Handy–Bessis bounds for the potential 2/r + r (two dimensions, ℓ = 0)

A particle in two dimensions has H = ½p² + V(r), with V = 2/r + r and ħ = m = 1. Its angular momentum is ℓ = 0. Bound the lowest level of this sector, E₀.

Bounds, including derived ones, are rounded outwards (lower ones down, upper ones up). Widths and widening factors come from the printed numbers.

The reduced radial function u obeys −0.5u″ + Uu = Eu, with U = −0.125r⁻² + 2r⁻¹ + r, and vanishes at the origin like √r. The lowest state has no node, so μₜ = ∫rᵗ Gu dr, with G = √r, are the moments of a positive measure. For a test function Gh, (H − E)Gh = GR with
  R = −0.5h″ − 0.5r⁻¹h′ + (r + 2r⁻¹ − E)h.
At E = E₀, ∫GRu dr = 0. Taking h = rᵗ gives
  μₜ₊₁ − Eμₜ + 2μₜ₋₁ − 0.5t²μₜ₋₂ = 0
With μ₀ = 1, in terms of E and μ₁,
  μ₋₁ = 0.5E − 0.5μ₁
  μ₂ = −2 + 0.25E − 0.25μ₁ + Eμ₁
  μ₃ = 2 − 2E + 0.25E² − 2μ₁ − 0.25Eμ₁ + E²μ₁
  μ₄ = 4 + 1.5E − 2E² + 0.25E³ + 5μ₁ − 4Eμ₁ − 0.25E²μ₁ + E³μ₁
  μ₅ = −20 + 10E + E² − 2E³ + 0.25E⁴ + 2μ₁ + 13.5Eμ₁ − 6E²μ₁ − 0.25E³μ₁ + E⁴μ₁

Their Hankel matrix must be positive, also when weighted by r⁻¹. For instance,
  μ₂ − μ₁² = −2 + 0.25E − 0.25μ₁ + Eμ₁ − μ₁² ≥ 0
  μ₁μ₃ − μ₂² = (−64 + 16E − E² + 16μ₁ + 34Eμ₁ − 4E²μ₁ − 33μ₁² + 4Eμ₁²)/16 ≥ 0
Where that fails, some h has R > 0, which the integral above forbids at E₀. At E = 3.1,
  h = r³ − 7r² + 12r + 6
  h′ = 3r² − 14r + 12
  h″ = 6r − 14
  R = r⁴ − 10.1r³ + 35.7r² − 49.7r + 19.4 + 6r⁻¹
R is positive for r > 0, with minimum 0.15 at r ≈ 1.49. As h > 0 too, the local energy E + R/h exceeds E, and E₀ > 3.1 (Barta).
At E = 3.7,
  h = r⁵ − 10r⁴ + 20r³ + 75r² − 240r + 40
  h′ = 5r⁴ − 40r³ + 60r² + 150r − 240
  h″ = 20r³ − 120r² + 120r + 150
  R = r⁶ − 13.7r⁵ + 59r⁴ − 31.5r³ − 397.5r² + 988r − 778 + 200r⁻¹
R is positive for r > 0, with minimum 2.5 at r ≈ 2.82. Here h changes sign at r ≈ 0.177 and 3.48. Kept only where h < 0, so that hR < 0, the test function is a trial state of energy below E, so E₀ < 3.7.
The table has the best bounds found as more moments are used, each with an exactly checked h. Diagonalization guides the search for E. The interval's width is relative to the first excitation energy in this sector, E₁ − E₀ ≈ 1.05.

moments up to | matrix size | E₀ | width | seconds
r² | 2 | ≥ 2.82 | — | 0.02
r⁴ | 3 | ≥ 3.16 | — | 0.03
r⁶ | 4 | [3.17, 3.64] | 0.45 | 0.03
r⁸ | 5 | [3.330, 3.421] | 0.087 | 0.04
r¹⁰ | 6 | [3.367, 3.409] | 0.040 | 0.04
r¹² | 7 | [3.3728, 3.3792] | 0.0061 | 0.06
r¹⁴ | 8 | [3.3750, 3.37672] | 0.0016 | 0.06
r¹⁶ | 9 | [3.37629, 3.37665] | 3.4×10⁻⁴ | 0.08
r²⁰ | 11 | [3.376416, 3.3764311] | 1.4×10⁻⁵ | 0.1
r²⁴ | 13 | [3.37642599, 3.37642649] | 4.8×10⁻⁷ | 0.2
r²⁸ | 15 | [3.37642613, 3.37642615] | 1.9×10⁻⁸ | 0.2

With moments up to r⁸: leaving out the matrix weighted by r⁻¹ widens the interval to [3.27, 3.421], by a factor of 1.7. Any positive factor may multiply both the measure and the test function, which changes the recursion. With moments up to r⁸, and factors scaled to the diagonalized state's size:

factor | E₀ | width
exp(−0.2r) | [3.343, 3.44] | 0.092
exp(−0.6r) | [3.367, 3.417] | 0.048
exp(−1.4r) | [3.365, 3.3811] | 0.015

With the factor exp(−1.4r),
  R = −0.5h″ + (1.4 − 0.5r⁻¹)h′ + (r − 0.98 + 2.7r⁻¹ − E)h
  μₜ₊₁ − [0.98 + E]μₜ + 0.1(14t + 27)μₜ₋₁ − 0.5t²μₜ₋₂ = 0
At E = 3.36,
  h = r⁷ + 200r⁶ − 1400r⁵ + 1500r⁴ + 3300r³ + 6000r² + 3400r + 700
  h′ = 7r⁶ + 1200r⁵ − 7000r⁴ + 6000r³ + 9900r² + 12000r + 3400
  h″ = 42r⁵ + 6000r⁴ − 28000r³ + 18000r² + 19800r + 12000
  R = r⁸ + 195.66r⁷ − 2255.5r⁶ + 9771.5r⁵ − 20390r⁴ + 21628r³ − 11870r² + 4094r − 1098 + 190r⁻¹
R is positive for r > 0, with minimum 18 at r ≈ 1.77. Also h > 0, so E₀ > 3.36.
At E = 3.383,
  h = r⁷ − 15r⁶ + 74r⁵ − 110r⁴ − 17r³ − 167r² − 82r − 14
  h′ = 7r⁶ − 90r⁵ + 370r⁴ − 440r³ − 51r² − 334r − 82
  h″ = 42r⁵ − 450r⁴ + 1480r³ − 1320r² − 102r − 334
  R = r⁸ − 19.363r⁷ + 151.945r⁶ − 623.862r⁵ + 1450.73r⁴ − 1930.829r³ + 1409.321r² − 498.234r + 58.882 + 3.2r⁻¹
R is positive for r > 0, with minimum 0.28 at r ≈ 1.40. Here h changes sign at r ≈ 5.30, so E₀ < 3.383.

moments up to | E₀ with this factor | width | seconds
r² | ≥ 2.88 | — | 0.03
r⁴ | [3.22, 3.91] | 0.66 | 0.04
r⁶ | [3.335, 3.44] | 0.10 | 0.03
r⁸ | [3.365, 3.3811] | 0.015 | 0.03
r¹⁰ | [3.37605, 3.3791] | 0.0029 | 0.05
r¹² | [3.37605, 3.37651] | 4.4×10⁻⁴ | 0.06
r¹⁴ | [3.376409, 3.376461] | 5.0×10⁻⁵ | 0.09
r¹⁶ | [3.3764242, 3.3764283] | 3.9×10⁻⁶ | 0.09
r²⁰ | [3.37642612, 3.37642623] | 1.0×10⁻⁷ | 0.1

Together, these bounds put E₀ in [3.37642613, 3.37642615].

Let E* be the lowest level for ℓ = 1. With test functions r^(3/2) exp(−1.4r) h,
  R = −0.5h″ + (1.4 − 1.5r⁻¹)h′ + (r − 0.98 + 4.1r⁻¹ − E)h
  μₜ₊₁ − [0.98 + E]μₜ + 0.1(14t + 41)μₜ₋₁ − 0.5t(t + 2)μₜ₋₂ = 0
  μ₋₁ = (49 + 50E − 50μ₁)/205
  μ₂ = (−10540 + 750E + 1259μ₁ + 2050Eμ₁)/2050
  μ₃ = (−106460 − 490250E + 37500E² − 645559μ₁ + 163400Eμ₁ + 102500E²μ₁)/102500
At E = 3.585,
  h = r⁵ − 8r⁴ + 13r³ + 16r² + 12r + 9.4
  h′ = 5r⁴ − 32r³ + 39r² + 32r + 12
  h″ = 20r³ − 96r² + 78r + 32
  R = r⁶ − 12.565r⁵ + 60.62r⁴ − 138.445r³ + 142.86r² − 32.48r − 40.911 + 20.54r⁻¹
R is positive for r > 0, with minimum 0.078 at r ≈ 2.09. Also h > 0, so E* > 3.585.
At E = 3.606,
  h = r⁷ − 11r⁶ + 25r⁵ + 90r⁴ − 285r³ − 105r² − 440r − 88
  h′ = 7r⁶ − 66r⁵ + 125r⁴ + 360r³ − 855r² − 210r − 440
  h″ = 42r⁵ − 330r⁴ + 500r³ + 1080r² − 1710r − 210
  R = r⁸ − 15.586r⁷ + 89.346r⁶ − 193.65r⁵ − 156.24r⁴ + 1637.51r³ − 3403.97r² + 3342.84r − 1596.432 + 299.2r⁻¹
R is positive for r > 0, with minimum 0.28 at r ≈ 1.41. Here h changes sign at r ≈ 4.97, so E* < 3.606.
Moments up to r²⁰ put E* in [3.60196268, 3.60196273], and E* − E₀ in [0.22553653, 0.22553660].